A moment hierarchy for spins 1 on a truncated tetrahedron with a bridging site beside each edge

All 30 sites have spin s = 1. H = Σ J Sᵢ·Sⱼ over 54 bonds:
J = 1 on the path 1–2–…–12, 1–11, 1–12, 1–13, 1–14, 1–15, 2–4, 2–13, 2–16, 2–17, 3–9, 3–16, 3–18, 3–19, 4–17, 4–18, 4–20, 5–7, 5–20, 5–21, 5–22, 6–12, 6–21, 6–23, 6–24, 7–22, 7–23, 7–25, 8–10, 8–25, 8–26, 8–27, 9–19, 9–26, 9–28, 10–27, 10–28, 10–29, 11–14, 11–29, 11–30, 12–15, 12–24, 12–30
It has 2.1×10¹⁴ states and 24 site symmetries. Enclose its ground-state energy E₀.

Bounds are rounded outwards (lower ones down, upper ones up). Gaps and percentages come from the printed bounds.

Luttinger–Tisza. As a matrix, J + diag(μ) ⪰ 0 for μ = 3 on {1…12} and 1 on {13…30}. Then H + ½Σ μSᵢ² is a sum of squares, and E₀ ≥ −½Σ μ s(s+1) = −½(12×3×2 + 18×1×2) ≥ −54.000. With s² instead, unentangled states have ⟨H⟩ ≥ −27.000.

Or split H into solvable pieces and their symmetry images, and add up the minima. S(A) sums the spins on the sites A:
  0.5 S(1,2,13)² ≥ 0; likewise S(3,9,19)², S(4,5,20)², S(6,12,24)², S(7,8,25)² and S(10,11,29)²
  0.5 S(1,11,14)² ≥ 0 [12 images]
Subtract the squares' s(s+1) terms, 27×2 = 54. So E₀ ≥ −54.

Matrix-product states of spin 0 keeping 10, 30, 100 and 300 multiplets (74 s) certify E₀ ≤ −35.479, −36.080, −36.985 and −37.236. From below, minimize ⟨H⟩ over moments that obey ⟨O†O⟩ ≥ 0 for O in a growing span of operators, and two commutator conditions that any ground state meets. Quadratics are Sᵢ·Sⱼ, Sᵢ×Sⱼ and the symmetric traceless tensors SᵢᵃSⱼᵇ (also with i = j). Gaps are relative to the best trial energy, −37.236:
  the identity and the 30 spins, which is Luttinger–Tisza with the best μ (27 moments, <0.1 s): E₀ ≥ −54.000, gap 45%
  + quadratics on the 54 bonds (311 moments, 0.3 s): E₀ ≥ −41.411, gap 11%
  + quadratics on 174 pairs within distance 2 (1778 moments, 8 s): E₀ ≥ −40.195, gap 7.9%
  + ⟨[H, Sᵢ·Sⱼ×Sₖ]⟩ = 0 on connected sites (1778 moments, 10 s): no gain at this precision
  + ⟨[O†, [H, O]]⟩ ≥ 0 on bonds (1778 moments, 13 s): E₀ ≥ −40.194, gap 7.9%
So −1.3398 ≤ E₀/30 ≤ −1.2412. Entanglement gains at least −27 + 37.236 = 10.236, and the enclosure's width, 2.958, is 29% of that.

The quadratics gain 13.805 in reaching −40.195. That bound falls to −42.071 (14% of the gain lost) without Sᵢ·Sⱼ, falls to −49.500 (67% of the gain lost) without Sᵢ×Sⱼ and barely changes without the tensors.

Uncertified mean ⟨Sᵢ·Sⱼ⟩ in the last relaxation (trial state in brackets), for 165 of the 435 pairs:
  distance 1: −0.322 (−0.099) on 6 pairs like 1–2, −0.236 (−0.078) on 12 pairs like 1–11, −0.962 (−0.999) on 12 pairs like 1–13, −0.996 (−0.988) on 24 pairs like 1–14
  distance 2: −0.053 (−0.056) on 24 pairs like 1–3, 0.273 (0.138) on 24 pairs like 1–16, 0.236 (0.103) on 24 pairs like 1–24
  distance 3: −0.025 (−0.066) on 12 pairs like 1–5
  distance 4: 0.019 (0.134) on 24 pairs like 1–22
  distance 5: −0.028 (−0.264) on 3 pairs like 13–25
The pieces' gap of 45% arises as the trial state's unrounded correlations give 0.5 S(1,2,13)² ≈ 0.90 against 0 and 0.5 S(1,11,14)² ≈ 0.95 against 0.

With ⟨H⟩ at most the trial energy, quadratics and commutators certify that in any ground state ⟨Sᵢ·Sⱼ⟩, averaged over the 12 pairs like 1–11, is in [−0.71, 0.542], which leaves its sign open. Likewise S(S+1) ≤ 179.3, so the total spin is at most 12.